4 particles with the Gaussian core exp(−2r²) in a periodic 2D cell

4 identical classical particles lie in a periodic cell of area 4, which is a 1 : 3 rectangle. They and their images interact by v(r) = exp(−2r²). Enclose e₀, the least value of the energy per particle e.

Bounds, including those on the frustration, are rounded outwards (lower ones down, upper ones up). Gaps come from the printed bounds.

The edges are 1.155, 3.464, and the wave exp(2πik·x) with indices (n₁ n₂) has k² = q/12, where q = 9n₁² + n₂². Take Ewald's split v = s + w with w = v and s = 0, as this Gaussian is wide, and let a hat denote the Fourier transform. Then e = b + ½ Σ s(r) + ½ Σ m ŵ(k). The first sum is over a particle's partners and images, averaged over particles, and the second over k ≠ 0, with m = |Σ exp(2πik·x)|²/16. The constant is b = [ŵ(0) − w(0)]/2 = 0.2853981634. Both sums are nonnegative, so e₀ ≥ 0.2853.

A Bravais lattice fits if its reciprocal basis has integer indices with determinant ±4. The best found are:
basis | q | first three r (partners) | ½ Σ m ŵ | e, at most
(1 2) (1 −2) | 13, 13 | 1.041 (4), 1.155 (2), 1.732 (2) | 0.017157226 | 0.302555390
(1 1) (0 4) | 10, 16 | 0.913 (2), 1.155 (2), 1.225 (2) | 0.0289 | 0.3143
(1 0) (0 4) | 9, 16 | 0.866 (2), 1.155 (2), 1.443 (4) | 0.0411 | 0.3265
(0 2) (2 1) | 4, 37 | 0.577 (2), 1.155 (2), 1.732 (2) | 0.305 | 0.591
None of 304 numerical descents beats the first.

Following Delsarte and Yudin, move a function g(x) = Σ g_k cos(2πk·x)/4 from the first sum to the second. Both stay nonnegative if g lies below s summed over images and g_k ≥ −ŵ(k), and the bound rises by [g₀ − g(0)]/2. Linear programs find g, and Taylor bounds on boxes prove the inequality. Gaps are relative to the 0.0172 between b and the upper bound. Unused waves have g_k = 0, so their ½ Σ m ŵ is dropped, which is listed for the best trial on the same scale. The relaxed (dual) optimum can give an unused wave an impossible m ≤ −0.002, and the first with k² < 5.5 is named.
q up to | waves | lower bound | gap | dropped | violated | seconds
4 | 4 | no gain | – | 100% | – | 0.03
13 | 16 | 0.30036 | 13% | 13% | – | 0.1
25 | 28 | 0.302554764 | 0.0036% | under 0.1% | – | 0.2 (second of two passes)
40 | 44 | 0.302555340 | 0.00029% | under 0.1% | – | 0.06
So 0.302555340 ≤ e₀ ≤ 0.302555390. The smallest gaps also reflect the solver's tolerance, which tightens from row to row.

Some waves of the best certificate, with m averaged over those related by symmetry (uncertified; 0 means zero within the solvers' tolerance):
indices | number | q | k | ŵ | ŵ + g_k | m, relaxed | m, trial
(0 1) | 2 | 1 | 0.289 | 1.04 | 0.877 | 0 | 0
(0 2) | 2 | 4 | 0.577 | 0.303 | 0.203 | 0 | 0
(0 3) | 2 | 9 | 0.866 | 0.0388 | 8.7×10⁻⁵ | 0 | 0
(1 0) | 2 | 9 | 0.866 | 0.0388 | 0.0115 | 0 | 0
(1 1) | 4 | 10 | 0.913 | 0.0257 | 7.8×10⁻⁵ | 0 | 0
(1 2) | 4 | 13 | 1.041 | 0.00749 | 0 | 1 | 1
(0 4) | 2 | 16 | 1.155 | 0.00218 | 0 | 1 | 1
(1 3) | 4 | 18 | 1.225 | 0.000958 | 0.00011 | 0 | 0
(0 5) | 2 | 25 | 1.443 | 5.39×10⁻⁵ | 0.00044 | 0 | 0

The infinite triangular crystal has e = 0.301193943. This cell provably frustrates it, by between 0.00136 and 0.00137 per particle.